Weighted clusters for the spin-1/2 Heisenberg model in a field on a bond-depleted simple cubic lattice, J = (1, 0.5, 0.3, 1), h = 1.5

Spins 1/2 sit on an infinite simple cubic lattice with 1/3 of its bonds removed. Its 3D cell has eight sites (A1, A2, B, C1 to C4, D), and A2(−1,0,0) is A2 shifted by (−1,0,0) cells. Each cell's 16 bonds form four symmetry classes:
class 1, J₁ = 1: A1–A2, A1–A2(−1,0,0) (making chains)
class 2, J₂ = 0.5: B–D, B–D(1,0,0) (making chains)
class 3, J₃ = 0.3: A1–C1, A1–C2, A1–C3(−1,0,−1), A1–C4(−1,−1,0), A2–C1(0,0,−1), A2–C2(0,−1,0), A2–C3, A2–C4 (making sheets)
class 4, J₄ = 1: B–C1, B–C2, B–C3(0,1,0), B–C4(0,0,1) (making four-arm stars)
H = Σ J Sᵢ·Sⱼ − h Σ Sᶻᵢ counts each bond once, with h = 1.5 and ħ = 1. Bound the ground-state energy per site, e.

Bounds are rounded outwards (lower ones down, upper ones up), and the levels in the term-by-term sum down. Gaps and percentages come from the printed numbers.

Let c₁, c₂, c₃, c₄ be the means of ⟨S·S⟩ over each class and m(A), m(B), m(C), m(D) those of ⟨Sᶻ⟩ over each letter's sites. Then e = 0.25 c₁ + 0.125 c₂ + 0.3 c₃ + 0.5 c₄ − 0.375 m(A) − 0.1875 m(B) − 0.75 m(C) − 0.1875 m(D). Let each bond take the field 0.46875 |J| from an A site, 0.3 |J| from a B site, 0.9375 |J| from a C site and 1.5 |J| from a D site. One bond splits by its total Sᶻ, with levels −0.75, 0.25, −0.21875, 0.71875 in class 1; −0.125 ± √0.1525, −0.325, 0.575 in class 2; −0.075 ± √(0.15² + (9/128)²), −87/640, 183/640 in class 3; −0.25 ± √(0.5² + 0.31875²), −0.36875, 0.86875 in class 4. Term by term, e ≥ −(1/4) × 0.75 − (1/4) × 0.5156 − 0.2407 − (1/2) × 0.843 = −0.9786.

Any state bounds e from above. These repeat a unit along the given cell vectors, perhaps with commuting or disjoint gates on top, so that interval arithmetic can evaluate them on the infinite lattice.
optimized unit | repeated by | e ≤
16 unentangled spins | (1,1,1) (1,0,0) (0,1,−1) | −0.6304
16 spins with 32 commuting gates exp(−iθSᶻSᶻ), one a bond, in local axes | (1,1,1) (1,0,0) (0,1,−1) | −0.7049
two 12-site clusters | (1,1,−1) (1,0,1) (0,1,1) | −0.7052
two 12-site clusters joined by three 4-site gates | (1,1,−1) (1,0,1) (0,1,1) | −0.7103

For Anderson's cluster bound, spread one cell's total couplings, 2 for c₁, 1 for c₂, 2.4 for c₃, 4 for c₄, −3 for m(A), −1.5 for m(B), −6 for m(C) and −1.5 for m(D), over the matching terms in a cluster, to make an operator W. Averaged over its symmetry copies, ⟨W⟩ = 8e in the ground state, so e ≥ λ/8 for its lowest eigenvalue λ. The weights can be tuned, and other terms added with weights that cancel over equivalent places, since neither changes that average. These are five of 31 clusters tried with tuned weights, each the best trade-off of bound and simplicity in its size range, except IV, picked as a weaker contrast:
I, a square with four of its ten neighbours: A1, C1, B, C2, A2, A2(−1,0,0), D, D(1,0,0)
II, a square with six of its ten neighbours: A1, C1, B, C2, A2, A2(−1,0,0), D, D(1,0,0), C3(0,1,0), C4(0,0,1)
III, a square with eight of its ten neighbours: A1, C1, B, C2, A2(0,1,0), A2(0,0,1), C3(0,1,0), C4(0,0,1), A2, A2(−1,0,0), D, D(1,0,0)
IV, an octagon with four of its 20 neighbours: A1, A2, A1(1,0,0), C1(1,0,0), B(1,0,0), D(1,0,0), B, C1, C3, C4, C2, C2(1,0,0)
V, a square with eight of its ten neighbours and two further sites: A1, C1, B, C2, A2(0,1,0), A2(0,0,1), C3(0,1,0), C4(0,0,1), A2, A2(−1,0,0), D, D(1,0,0), A1(1,0,0), A1(−1,0,0)

The table has certified lower bounds on e, with the number of free weights in brackets. The gap is from a row's best bound to the best trial state's energy, relative to that energy's magnitude, 0.7103.
cluster | sites | bonds by class | equal weights | tuned weights | added pair terms | added three-site terms | gap | seconds
I | 8 | 2+2+2+2 | −0.8517 | −0.7650 (1) | none free | none free | 7.7% | 0.8
II | 10 | 2+2+2+4 | −0.8474 | −0.7443 (3) | −0.7435 (11) | −0.7434 (39) | 4.7% | 3
III | 12 | 2+2+6+4 | −0.7951 | −0.7406 (6) | −0.7403 (26) | −0.7402 (129) | 4.2% | 11
IV | 12 | 2+2+6+4 | −0.8063 | −0.7636 (3) | −0.7626 (7) | −0.7623 (15) | 7.3% | 3
V | 14 | 4+2+6+4 | −0.7426 | −0.7302 (8) | −0.7297 (34) | not run | 2.7% | 14
On V, tuned weights close 38% of the gap from −0.7426 and added pair terms 1.5%. The 10 sites of II beat the 12 of IV by 0.0189.

Number the sites of V from 1 to 14. Each row's terms share its weight evenly.
for | terms | equal weight | mean in a ground state of that W | tuned weight
c₁ | 1–9, 1–10 | 1 | −0.441 | 1.46
c₁ | 9–13, 10–14 | 1 | −0.435 | 0.54
c₂ | 3–11, 3–12 | 1 | −0.266 | 1
c₃ | 1–2, 1–4 | 0.8 | −0.078 | 1.42
c₃ | 2–6, 4–5 | 0.8 | −0.108 | 1.04
c₃ | 5–7, 6–8 | 0.8 | −0.096 | −0.06
c₄ | 2–3, 3–4 | 2 | −0.351 | 2.97
c₄ | 3–7, 3–8 | 2 | −0.349 | 1.03
m(A) | 1 | −3/7 | −0.003 | −1.39
m(A) | 5, 6 | −6/7 | 0.014 | −0.51
m(A) | 9, 10 | −6/7 | 0.030 | −0.88
m(A) | 13, 14 | −6/7 | 0.237 | −0.22
m(B) | 3 | −1.5 | −0.305 | −1.5
m(C) | 2, 4 | −3 | 0.439 | −5.97
m(C) | 7, 8 | −3 | 0.449 | −0.03
m(D) | 11, 12 | −1.5 | 0.485 | −1.5
Equal weights let m(A) be −0.003 on site 1 but 0.237 on the equivalent site 13. Tuning gives these two terms the weights −1.4 and −0.11, and both means become 0.105 in a mixture of the tuned W's lowest states. For total Sᶻ = 2, 3, 4, 5, 6, W's lowest levels are −5.8239, −5.8408, −5.8428, −5.7739, −5.1884, and no other sector goes below the least of them. With these rounded weights, interval Cholesky factorization proves W ≥ −5.8429, so e ≥ −0.7304. The table's −0.7302 comes from a separate certificate, with the weights tuned to seven decimals.

That optimum still tells apart operators that the lattice makes equivalent. Added terms equalize the set below, the best of up to four tried, using two of the 26 further free weights.
added terms | mean beforehand | weight
SˣSˣ + SʸSʸ on 1–7, 1–8 | −0.045 | 0.188
SˣSˣ + SʸSʸ on 2–5, 4–6 | −0.055 | −0.007
SˣSˣ + SʸSʸ on 5–8, 6–7 | −0.065 | −0.181
The 16 earlier weights are now 1.466, 0.534, 1, 1.253, 0.98, 0.167, 2.822, 1.178, −1.317, −0.582, −0.883, −0.218, −1.5, −5.511, −0.489, −1.5. With this rounding, W ≥ −5.8398, so e ≥ −0.7300, a gain of 0.0004. The table's −0.7297 comes from a separate certificate, with all 34 free weights tuned to seven decimals.

The best lower bound is the table's entry for V with added pair terms, whose certificate isn't printed. So −0.7297 ≤ e ≤ −0.7103, which is 0.0799 to 0.0993 below the unentangled state's −0.6304. Diagonalizing 16 sites with periods (1,1,−1) (1,0,1) (0,1,0) gives an uncertified −0.7142.
uncertified mean | optimum of cluster V | best trial state | difference × coefficient in e
c₁ | −0.4180 | −0.3713 | 0.0117
c₂ | −0.2668 | −0.2312 | 0.0045
c₃ | −0.0124 | 0.0552 | 0.0203
c₄ | −0.3531 | −0.3657 | −0.0063
m(A) | 0.1079 | 0.1270 | −0.0072
m(B) | −0.3112 | −0.3401 | 0.0054
m(C) | 0.4511 | 0.4623 | −0.0084
m(D) | 0.4860 | 0.4896 | −0.0007
The last column adds up to 0.0193, which differs from cluster V's gap of 0.0194 owing to rounding.

Retuning cluster III, without added terms, at other values of h gives these bounds, beside some of its uncertified means:
h | e ≥ | m(A) | m(B) | m(C) | m(D)
0 | −0.4109 | 0.00 | 0.00 | 0.00 | 0.00
0.5 | −0.4861 | −0.01 | −0.29 | 0.39 | 0.48
1 | −0.6056 | 0.06 | −0.31 | 0.44 | 0.49
2 | −0.8859 | 0.17 | −0.30 | 0.46 | 0.48
2.5 | −1.0340 | 0.21 | −0.27 | 0.46 | 0.48
3.5 | −1.4563 | 0.50 | 0.50 | 0.50 | 0.50
Used as a trial state at another h, the original ground state has energy e + (−0.25 m(A) − 0.125 m(B) − 0.5 m(C) − 0.125 m(D))(h − 1.5), which can't be below that row's bound. Since e ≤ −0.7103, h = 2.5 gives 0.25 m(A) + 0.125 m(B) + 0.5 m(C) + 0.125 m(D) ≤ (−1.0340 + 0.7103)/(−1) ≤ 0.324 and h = 0.5 gives 0.25 m(A) + 0.125 m(B) + 0.5 m(C) + 0.125 m(D) ≥ (−0.4861 + 0.7103)/1 ≥ 0.224.